Ground state of 3 logarithmic charges on the interval (−1, 2) beside 3 fixed charges

3 classical unit charges move on the interval (−1, 2), with the pair energy −ln|x − x′|. Each also has the energy U(x) = −2 ln|x + 1| − ln|x| − (3/2) ln|x − 2|, from a charge 2 fixed at −1, a charge 1 fixed at 0 and a charge 3/2 fixed at 2. Find the lowest energy E₀, and how many charges lie on each side of 0.

Bounds, including the cost of any other n, are rounded outwards (lower ones down, upper ones up). Gaps come from the printed bounds.

With the order fixed, and the number n of charges left of 0, every term is convex, so the energy lies above its tangent plane and a stationary point is that sector's minimum. Following Stieltjes, let y = Π(x − x_i). The force on x_i from the other mobile charges is y″/(2y′), and must equal U′ = −2/(x + 1) − 1/x − (3/2)/(x − 2). So (x³ − x² − 2x)y″ + (9x² − 7x − 4)y′ vanishes at all 3 zeros of y, and is a multiple of y. The leading power fixes the factor as 33x + λ, with λ still free.

Moving 33xy to the left leaves a tridiagonal eigenvalue problem for λ:
1 ↦ −33x
x ↦ −24x² − 7x − 4
x² ↦ −13x³ − 16x² − 12x
x³ ↦ −27x³ − 24x²
The leading minors of λ minus this matrix, by the three-term recursion, are
λ
λ² + 7λ − 132
λ³ + 23λ² − 308λ − 2112
λ⁴ + 50λ³ + λ² − 12612λ − 15840

The last has 4 real roots. Each gives a y with a different n, as isolating its zeros in interval arithmetic shows, so every sector is covered. Σx and E use the unrounded zeros.
λ | Σx | zeros | n | E, at least
−43.506 | −1.27 | −0.715, −0.413, −0.142 | 3 | 6.1517
−19.79 | 0.555 | −0.624, −0.247, 1.426 | 2 | 0.1806
−1.264 | 1.98 | −0.484, 0.902, 1.562 | 1 | −2.354778
14.56 | 3.197 | 0.474, 1.091, 1.632 | 0 | −2.0580
Each sector attains its E, so −2.354778 ≤ E₀ ≤ −2.354777, with n = 1. Any other n costs at least 0.29 more. For n = 1, y ≈ x³ − 1.980x² + 0.2156x + 0.6824.

Cluster bounds, for comparison. Averaging over all subsets of m charges, E is 6/(m(m − 1)) times the mean energy of a subset in the weaker field tU, with t = (m − 1)/2. The same equation gives a subset's minimum. The last column is the gap per pair, relative to the unit coupling.
m | t | best positions | minimum | factor | lower bound | gap
2 | 1/2 | 0.565, 1.562 | −0.97491 | 3 | −2.925 | 19%